The low levels of HeH₁₆¹⁷⁺ as a centred octagonal prism

Nucleus 1 (charge 2) is at (0,0,0); nuclei 2–9 (charge 1) are at height z = 1.8, 1.95 from the z axis, at azimuths 0°, 45°, …, 315°; nuclei 10–17 (charge 1) are at height z = −1.8, 1.95 from the z axis, at azimuths 0°, 45°, …, 315°. They are held fixed. An electron in ℝ³, at distances r₁, …, r₁₇ from them, has H = −½Δ − 2/r₁ − 1/r₂ − … − 1/r₁₇ in atomic units. Which levels lie below −5.95125, and in what order?

Bounds are rounded outwards (lower ones down, upper ones up). Gaps come from the printed bounds.

The point group D₈h makes the sites within {2–17} equivalent. Its 14 symmetry sectors are named here by a function that belongs to each, about the centroid, (s) being the invariant one and φ the azimuth; (x,y), (xy), (xz), (xyz), (cos 3φ) and (z cos 3φ) are 2-fold. The second level of (s) is called 2(s). One s orbital on each of the 17 sites spans 2×(s), (x,y), (z), (xy), (xz), (xyz), (cos 3φ), (z cos 3φ), (cos 4φ) and (z cos 4φ), and the 51 p orbitals span 2×(s), 4×(x,y), 3×(z), 3×(xy), 3×(xz), 3×(xyz), 3×(cos 3φ), 3×(z cos 3φ), 2×(cos 4φ), (sin 4φ), 2×(z cos 4φ), (z sin 4φ), (sin 8φ) and (z sin 8φ).

The table gives the distances Rᵢⱼ and, from their unrounded values, the potential of the other charges Zⱼ and ⟨H⟩ (rounded up) in each nucleus's own 1s orbital.
site | to 1 | to 2–17 | Σ Zⱼ/Rᵢⱼ | 1s energy
1 | – | 2.65 (×16) | 6.03 | −8.02
2 | 2.65 | 1.49 (×2), 2.76 (×2), 3.6, 3.60 (×2), 3.90 (×2), 3.9, 4.53 (×2), 5.09 (×2), 5.31 | 5.44 | −5.74

By Birman–Schwinger, the levels below −(3.45)²/2 are as many as the eigenvalues above 3.45 of Σ ZᵢPᵢₙ/n, where Zᵢ is site i's charge and Pᵢₙ projects on its shell n of Sturmians (hydrogen orbitals with exponent 3.45) in the inner product of −½Δ + 5.95125. Past shell N, replacing 1/n by 0 can only lower that count, and by 1/(N+1) only raise it. The larger count is finite once 18/(N+1) < 3.45, from N = 5 on. Interval arithmetic gives these numbers of levels in each sector, and of states in all:
N | (s) | (x,y) | (z) | (xz) | others | states | time
2 | ≥0 | ≥0 | ≥0 | ≥0 | ≥0 | ≥0 | 30 ms
3 | ≥0 | ≥0 | ≥0 | ≥0 | ≥0 | ≥0 | 30 ms
4 | ≥0 | ≥0 | ≥0 | ≥0 | ≥0 | ≥0 | 40 ms
6 | 1–4 | 0–2 | 0–2 | 0–1 | 0–6 | 1–22 | 0.3 s
8 | 1–2 | 1 | 1 | 0–1 | 0 | 4–7 | 0.6 s
12 | 2 | 1 | 1 | 1 | 0 | 7 | 4.5 s
So exactly 7 states, not counting spin, lie below −5.95125.

Moving the exponent from 3.45 until a count changes encloses each level E.
level | N=4 (0.1 s) | N=8 (0.3 s) | N=14 (6.6 s) | functions | last gap/(−E)
1(s) | [−13.6, −4.5] | [−8.35, −7.71] | [−8.071, −7.982] | 628 | 1%
2(s) | [−9.93, −3.26] | [−6.66, −5.76] | [−6.493, −6.447] | 628 | 0.7%
1(x,y) | [−9.90, −3.48] | [−6.51, −6.08] | [−6.429, −6.416] | 1089 | 0.2%
1(z) | [−9.93, −3.86] | [−6.74, −6.26] | [−6.669, −6.658] | 618 | 0.2%
1(xz) | [−9.89, −3.07] | [−6.30, −5.38] | [−6.147, −6.121] | 1075 | 0.4%
Of 9 pairs of levels in different sectors, these columns order 0, 3 and 9. N = 14 proves 1(s) < 1(z) < 2(s) < 1(x,y) < 1(xz). For the ground level, the first table's −8.02 is a better ceiling.

The first excitation, to 1(z), costs between 1.35 and 1.42.

With all lengths times 0.5, N = 14 gives 1(s) in [−14.019, −14.003], 1(z) in [−11.9682, −11.9614], 2(s) in [−10.662, −10.632], 1(x,y) in [−11.3393, −11.3325] and 1(xz) in [−10.291, −10.276]. So on the way 2(s) crosses 1(x,y).